Order of two Bloch levels at Γ in a hexagonal lattice with space group P6/m

A particle in the infinite continuum has H = −∇² + V, with

V = −0.4 C₁ − 0.1 C₂ + 0.2 C₃ − 0.05 C₄
C₁ = cos z
C₂ = cos x + cos y + cos(x − y)
C₃ = [cos x + cos y + cos(x − y)] cos z
C₄ = cos(3x − y) + cos(2x − 3y) + cos(x + 2y)

The coordinates are the phases bᵢ·r of the cell's reciprocal basis, so ∇² = ∂x² + ∂x∂y + ∂y² + 0.5∂z², with energies in units of ħ²b₁²/2m. Reciprocal vectors G = (h, j, l) have integer entries, and |G|² = h² + hj + j² + 0.5l².

At Bloch vector k = (0, 0, 0), sector A is even under (x, y, z) → (−x, −y, −z) and (−x + y, −x, −z). Sector B is even under (x − y, x, z), and odd under (−x, −y, −z). Bound their lowest levels, E_A and E_B, and Δ = E_B − E_A.

Bounds are rounded outwards (lower ones down, upper ones up). Percentages, and bounds on Δ for this V, come from the printed numbers.

Term by term V ≥ −(0.4×1 + 0.1×3 + 0.2×3 + 0.05×3) = −1.45, and subdividing the cell proves V ≥ v = −0.651.

Sector A has symmetrized waves of kinetic energy 0, 0.5, 1, …, of which eight are needed.

function | kinetic energy t | mean square
f₁ = 1 | 0 | 1
f₂ = cos z | 0.5 | 1/2
f₃ = cos x + cos y + cos(x − y) | 1 | 3/2
f₄ = [cos x + cos y + cos(x − y)] cos z | 1.5 | 3/4
f₅ = cos 2z | 2 | 1/2
f₆ = [cos x + cos y + cos(x − y)] cos 2z | 3 | 3/4
f₇ = cos(3x − y) + cos(2x − 3y) + cos(x + 2y) | 7 | 3/2
f₈ = [cos(3x − y) + cos(2x − 3y) + cos(x + 2y)] cos z | 7.5 | 3/4

C₁f₁ = f₂
C₂f₁ = f₃
C₃f₁ = f₄
C₄f₁ = f₇
Vf₁ = −0.4 f₂ − 0.1 f₃ + 0.2 f₄ − 0.05 f₇
C₁f₂ = (1/2) f₁ + (1/2) f₅
C₂f₂ = f₄
C₃f₂ = (1/2) f₃ + (1/2) f₆
C₄f₂ = f₈
Vf₂ = −0.2 f₁ + 0.1 f₃ − 0.1 f₄ − 0.2 f₅ + 0.1 f₆ − 0.05 f₈

So f₁ has energy θ = 0, and squared couplings (after normalization) w₂ = 0.4²/2 = 0.08, w₃ = 0.1²×(3/2) = 0.015, w₄ = 0.2²×(3/4) = 0.03 and w₇ = 0.05²×(3/2) = 0.00375. Orthogonal to f₁ and f₂, H ≥ t + v ≥ 1 − 0.651 = 0.349. So E = −0.15 is a lower bound if the Schur complement of H − E on f₁ and f₂ is nonnegative. Each other function lowers that by at most the product of its couplings over t + v − E, which leaves [[a, b], [b, c]], with
a = 0.15 − 0.015/0.499 − 0.03/0.999 − 0.00375/6.499 ≥ 0.0893
c = 0.325 − 0.015/0.499 − 0.0075/0.999 − 0.02/1.499 − 0.0075/2.499 − 0.001875/6.999 ≥ 0.2708
|b| = |−0.2 + 0.015/0.499 + 0.015/0.999| ≤ 0.155
As a > 0 and ac ≥ b², E_A ≥ −0.15. From above, f₁ + u f₂ has energy (−0.4 u + 0.25 u²)/(1 + 0.5 u²), and u = 0.64 gives E_A ≤ −0.127.

Sector B starts at t = 0.5, 1.5, 2, …, of which eight are needed.

function | t | mean square
g₁ = sin z | 0.5 | 1/2
g₂ = [cos x + cos y + cos(x − y)] sin z | 1.5 | 3/4
g₃ = sin 2z | 2 | 1/2
g₄ = [cos x + cos y + cos(x − y)] sin 2z | 3 | 3/4
g₅ = sin 3z | 4.5 | 1/2
g₆ = [cos x + cos y + cos(x − y)] sin 3z | 5.5 | 3/4
g₇ = [cos(3x − y) + cos(2x − 3y) + cos(x + 2y)] sin z | 7.5 | 3/4
g₈ = [cos(3x − y) + cos(2x − 3y) + cos(x + 2y)] sin 2z | 9 | 3/4

C₁g₁ = (1/2) g₃
C₂g₁ = g₂
C₃g₁ = (1/2) g₄
C₄g₁ = g₇
Vg₁ = −0.1 g₂ − 0.2 g₃ + 0.1 g₄ − 0.05 g₇
C₁g₃ = (1/2) g₁ + (1/2) g₅
C₂g₃ = g₄
C₃g₃ = (1/2) g₂ + (1/2) g₆
C₄g₃ = g₈
Vg₃ = −0.2 g₁ + 0.1 g₂ − 0.1 g₄ − 0.2 g₅ + 0.1 g₆ − 0.05 g₈

Here θ = 0.5, and w₂ = 0.1²×(3/2) = 0.015, w₃ = 0.2² = 0.04, w₄ = 0.1²×(3/2) = 0.015 and w₇ = 0.05²×(3/2) = 0.00375. Keeping g₁ and g₃, with E = 0.4388 below 1.5 − 0.651:
a = 0.0612 − 0.015/0.4102 − 0.015/1.9102 − 0.00375/6.4102 ≥ 0.01619
c = 1.5612 − 0.015/0.4102 − 0.015/1.9102 − 0.04/3.4102 − 0.015/4.4102 − 0.00375/7.9102 ≥ 1.50117
|b| = |−0.2 + 0.015/0.4102 + 0.015/1.9102| ≤ 0.15558
As a > 0 and ac ≥ b², E_B ≥ 0.4388. From above, g₁ + u g₃ has energy (0.5 − 0.4 u + 2 u²)/(1 + u²), and u = 0.13 gives E_B ≤ 0.4738.

So far 0.5658 ≤ Δ ≤ 0.6238, which already puts A lower. Now let P project on a sector's n functions of least kinetic energy, listed above or not. Ritz's upper bound ignores the rest. Schur's lower bound keeps the couplings to them, but lowers V to −0.651 among them. Aronszajn's lowers W = V + 0.651 ≥ 0 to WP(PWP)⁻¹PW, and also bounds the second level, which Temple's inequality needs.

sector | n | Ritz (upper) | Schur | Aronszajn | Temple | (upper − best lower)/splitting | time
A | 1 | 0.00 | −0.39 | −0.31 | −0.80 | 52% | 5 ms
A | 3 | −0.129 | −0.147 | −0.146 | −0.170 | 2.8% | 5 ms
A | 7 | −0.14084 | −0.14154 | −0.14153 | −0.14756 | 0.12% | 5 ms
A | 16 | −0.141397 | −0.141498 | −0.141495 | −0.142532 | 0.016% | 6 ms
A | 36 | −0.14148903 | −0.14148951 | −0.14148951 | −0.14149905 | 8.0×10⁻⁵% | 9 ms
B | 1 | 0.500 | 0.414 | 0.423 | 0.312 | 13% | 4 ms
B | 3 | 0.4618 | 0.4560 | 0.4561 | 0.4462 | 0.95% | 5 ms
B | 7 | 0.45773 | 0.45698 | 0.45698 | 0.45286 | 0.13% | 4 ms
B | 18 | 0.4570506 | 0.4570466 | 0.4570467 | 0.4570058 | 0.00065% | 5 ms

Hence 0.59853573 ≤ Δ ≤ 0.59854011, and A is lower. Among all the levels at this k (uncertified), E_A is band 1 and E_B is band 2.

First-order perturbation theory gives Δ = 0.5. Second order gives 0 − 0.08/0.5 − 0.015/1 − 0.03/1.5 − 0.00375/7 ≈ −0.1955 for A, which is provably too low, by about 9.0% of |Δ|. For B it gives 0.5 − 0.015/1 − 0.04/1.5 − 0.015/2.5 − 0.00375/7 ≈ 0.4518, which is provably too low, by about 0.88% of |Δ|.

With λV in place of V, the two unrounded second-order sums predict Δ ≈ 0.5 + 0.1473 λ².

λ | predicted | certified Δ
−1 | 0.647 | [0.639, 0.640]
0.25 | 0.509 | [0.508, 0.509]
0.5 | 0.537 | [0.530, 0.531]
1 | 0.647 | [0.598, 0.599]
2 | 1.09 | [0.763, 0.764]
4 | 2.86 | [1.10, 1.11]